Counting the levels of a power-law potential

In the continuum in three dimensions, H = −∇² + V(r) (ħ = 1, mass ½), with V(r) = r^(2/3). For E = 5, 4.3 and 3.5, limit the number N(ℓ) of levels below E with angular momentum ℓ, and the total Σ(2ℓ + 1)N(ℓ).

Limits and their constants are rounded outwards to the digits shown (lower ones down, upper ones up), before being turned into whole counts. The tables' limits and the percentages come from the printed numbers.

In t = ln r, N(ℓ) counts the levels of −d²/dt² − q below −λ², where λ = ℓ + ½ and q = r²(E − V). At E = 5, q = 5r² − r^(8/3), which peaks at r ≈ 7.3 and vanishes at 11.2. As q ≤ 65.92 ≤ 8.5², only ℓ ≤ 7 can count (Hardy). Each nodal interval needs its own share of ∫q₊^p dt, where q₊ = max(q, 0) (Bargmann for p = 1, otherwise Glaser–Martin–Grosse–Thirring):
∫q₊ dt ≈ 78.125, times 1/2, gives N ≤ 39.07/λ
∫q₊² dt ≈ 3487.7, times 3/16, gives N ≤ 654.0/λ³
∫q₊⁴ dt ≈ 1.0480×10⁷, times 945/8192, gives N ≤ 1209000/λ⁷
∫√q₊ dt ≈ 14.726, times 2/π, gives N ≤ 9.38, as V is monotonic (Calogero–Cohn)
Solvable wells in t, with y ∝ r^b, give both limits. Morse's c + A(2y − y²) has ⌈(√A − √(λ² − c))/|b| − ½⌉ levels. Pöschl and Teller's c + Ay/(1 + y)² has ⌈(√(A + b²/4) − 2√(λ² − c))/b − ½⌉ levels. A negative count means none. Interval arithmetic proves:
(a) Aimed at ℓ = 5, y = (r/7.3)^(3/2) allows q ≥ −16.32 + 82(2y − y²), so N ≥ ⌈5.536 − 2√(λ² + 16.32)/3⌉.
(b) Aimed at ℓ = 0, y = (r/7.3)² allows q ≥ 65(2y − y²), so N ≥ ⌈3.531 − λ/2⌉.
(c) Aimed at ℓ = 5, y = (r/6.6)⁴ allows q ≤ 18.39 + 216y/(1 + y)², so N ≤ ⌈3.209 − √(λ² − 18.39)/2⌉ for λ² > 18.39.
(d) Aimed at ℓ = 0, y = (r/7.3)^(5/4) allows q ≤ 67(2y − y²), so N ≤ ⌈6.049 − 4λ/5⌉.
The table has the three integral limits that depend on λ, which are to be rounded down, and the lettered ones, which are to be rounded up. Then come the range that all the limits prove, Calogero and Cohn's included, and the true N from a validated node count.
ℓ | p=1 | p=2 | p=4 | (a) | (b) | (c) | (d) | proved | N
0 | 78.2 | 5240 | 155000000 | 2.82 | 3.28 | none | 5.65 | 4–6 | 4
1 | 26.1 | 194 | 70800 | 2.66 | 2.78 | none | 4.85 | 3–5 | 4
2 | 15.7 | 41.9 | 1990 | 2.36 | 2.28 | none | 4.05 | 3–5 | 3
3 | 11.2 | 15.3 | 188 | 1.97 | 1.78 | none | 3.25 | 2–4 | 3
4 | 8.69 | 7.18 | 32.4 | 1.50 | 1.28 | 2.53 | 2.45 | 2–3 | 2
5 | 7.11 | 3.94 | 7.95 | 0.98 | 0.78 | 1.49 | 1.65 | 1–2 | 2
6 | 6.02 | 2.39 | 2.47 | 0.43 | 0.28 | 0.77 | 0.85 | 1 | 1
7 | 5.21 | 1.56 | 0.91 | −0.15 | −0.22 | 0.14 | 0.05 | 0 | 0
The total, 105, is bracketed by 4 + 9 + 15 + 14 + 18 + 11 + 13 = 84 and 6 + 15 + 25 + 28 + 27 + 22 + 13 = 136. For ℓ ≤ 7, Bargmann alone allows 610, and all the integrals 266. Numerically, as λ rises from ½, N drops at λ ≈ 2.20, 3.95, 5.64 and 7.30. These have Σλ ≈ 19.09 and Σλ³ ≈ 640.7, which are 49% and 98% of their Lieb–Thirring limits, 39.07 and 654.0.

At E = 4.3, q = 4.3r² − r^(8/3), which peaks at r ≈ 5.8 and vanishes at 8.92. As q ≤ 36.06 ≤ 6.5², only ℓ ≤ 5 can count. The integrals are about 42.735, 1043.6, 938280 and 10.892, so N ≤ 21.37/λ, 195.7/λ³, 108300/λ⁷ and 6.94.
(a) Aimed at ℓ = 4, y = (r/5.8)^(3/2) allows q ≥ −7.96 + 44(2y − y²), so N ≥ ⌈3.922 − 2√(λ² + 7.96)/3⌉.
(b) Aimed at ℓ = 0, y = (r/5.8)² allows q ≥ 36(2y − y²), so N ≥ ⌈2.500 − λ/2⌉.
(c) Aimed at ℓ = 4, y = (r/5.5)⁴ allows q ≤ 13.02 + 96y/(1 + y)², so N ≤ ⌈2.000 − √(λ² − 13.02)/2⌉ for λ² > 13.02.
(d) Aimed at ℓ = 0, y = (r/5.8)^(5/4) allows q ≤ 0.06 + 36(2y − y²), so N ≤ ⌈4.300 − 4√(λ² − 0.06)/5⌉.
ℓ | p=1 | p=2 | p=4 | (a) | (b) | (c) | (d) | proved | N
0 | 42.8 | 1570 | 13900000 | 2.01 | 2.25 | none | 3.96 | 3–4 | 3
1 | 14.3 | 57.99 | 6340 | 1.79 | 1.75 | none | 3.12 | 2–4 | 3
2 | 8.55 | 12.6 | 178 | 1.40 | 1.25 | none | 2.31 | 2–3 | 2
3 | 6.11 | 4.57 | 16.9 | 0.92 | 0.75 | none | 1.51 | 1–2 | 2
4 | 4.75 | 2.15 | 2.90 | 0.38 | 0.25 | 0.66 | 0.71 | 1 | 1
5 | 3.89 | 1.18 | 0.72 | −0.20 | −0.25 | −0.07 | −0.09 | 0 | 0
The total, 45, is bracketed by 3 + 6 + 10 + 7 + 9 = 35 and 4 + 12 + 15 + 14 + 9 = 54.

At E = 3.5, q = 3.5r² − r^(8/3), which peaks at r ≈ 4.3 and vanishes at 6.55. As q ≤ 15.83 ≤ 4.5², only ℓ ≤ 3 can count. The integrals are about 18.758, 201.06, 34828 and 7.2158, so N ≤ 9.379/λ, 37.70/λ³, 4018/λ⁷ and 4.60.
(a) Aimed at ℓ = 0, y = (r/4)^(3/2) allows q ≥ −1.67 + 16(2y − y²), so N ≥ ⌈13/6 − 2√(λ² + 1.67)/3⌉.
(b) Aimed at ℓ = 2, y = (r/3.8)⁴ allows q ≤ 4.01 + 56y/(1 + y)², so N ≤ ⌈1.437 − √(λ² − 4.01)/2⌉ for λ² > 4.01.
(c) Aimed at ℓ = 0, y = (r/4.3)^(5/4) allows q ≤ 16(2y − y²), so N ≤ ⌈2.700 − 4λ/5⌉.
ℓ | p=1 | p=2 | p=4 | (a) | (b) | (c) | proved | N
0 | 18.8 | 302 | 515000 | 1.24 | none | 2.30 | 2–3 | 2
1 | 6.26 | 11.2 | 236 | 0.84 | none | 1.50 | 1–2 | 1
2 | 3.76 | 2.42 | 6.59 | 0.29 | 0.69 | 0.70 | 1 | 1
3 | 2.68 | 0.88 | 0.63 | −0.33 | 0.01 | −0.10 | 0 | 0
The total, 10, is bracketed by 2 + 3 + 5 = 10 and 3 + 6 + 5 = 14.